The saturation field of a spin-½ Heisenberg strip with three sites, one triangle and one pentagon per cell

Each cell n ∈ ℤ has spins aₙ, bₙ and cₙ of length ½ (ħ = 1), and

H = H₀ − h Sᶻ_total, with H₀ = Σₙ [1.5 (aₙ·bₙ + bₙ·aₙ₊₁) + aₙ·cₙ + cₙ·aₙ₊₂ + 0.5 bₙ·bₙ₊₁].

Bracket h_sat, the least h at which the polarized state is a ground state.

Upper bounds are rounded up.

The polarized state has ⟨H₀⟩ = 2 × 1.5 × 1/4 + 2 × 1/4 + 0.5 × 1/4 = 1.375 per cell. A magnon (one spin lowered by a step) of momentum k costs an eigenvalue of h + T, where the Hermitian matrix T has

T_aa = −2.5, T_bb = −2 + 0.5 cos k, T_cc = −1, T_ab = 0.75 (1 + e^(−ik)), T_ac = 0.5 (1 + e^(−2ik)), T_bc = 0.

With u = cos k, det(h + T) = h³ + 0.5uh² − 5.5h² − u²h − 2.875uh + 8.375h − 0.5u³ + 2u² + 2.375u − 3.875. This is h(h² − 5h + 4.5) at k = 0 and (h − 3)(h − 0.5)(h − 2.5) at k = π. Over all k, the largest root in h occurs at k = 0. Below it a magnon lowers the energy, so h_sat ≥ h₁ = (5 + √7)/2 ≈ 3.822876.

For each spin let ν = ½ − Sᶻ and β = S⁺. Then, summing the quadratic form over sites, H = const + β†(h + T)β + V, with

V = Σₙ [1.5 [ν(aₙ)ν(bₙ) + ν(bₙ)ν(aₙ₊₁)] + ν(aₙ)ν(cₙ) + ν(cₙ)ν(aₙ₊₂) + 0.5 ν(bₙ)ν(bₙ₊₁)].

Every part is nonnegative at h₁, so h_sat = h₁ exactly.

For comparison, H is the sum of the translates of

K = (3/2) a₂·b₂ + (3/4) (b₁·a₂ + b₂·a₃) + a₂·c₂ + c₁·a₃ + (1/2) b₁·b₂ − h[(1/2) (aᶻ₂ + aᶻ₃ + bᶻ₁ + bᶻ₂ + cᶻ₁ + cᶻ₂)],

whose polarized state lies below all its states with 1, 2, 3 and 4 magnons beyond h ≈ 4.7802, 3.515, 2.343 and 1.757 respectively (no larger number needs more than the highest of these), so h_sat ≤ 4.781. Adding to K the best terms that cancel between translates gives 3.82288.

With coupling g on bₙ·bₙ₊₁, the cluster b₁…c₃ confirms each h₁ as h_sat to 0.00001:

g | h₁ | reached at
−0.5 | (5 + √7)/2 ≈ 3.8229 | k = 0
0.25 | (5 + √7)/2 ≈ 3.8229 | k = 0
0.75 | (5 + √7)/2 ≈ 3.8229 | k = 0
1 | (5 + √7)/2 ≈ 3.8229 | k = 0
1.5 | 4.5 | k = π
2 | 5.5 | k = π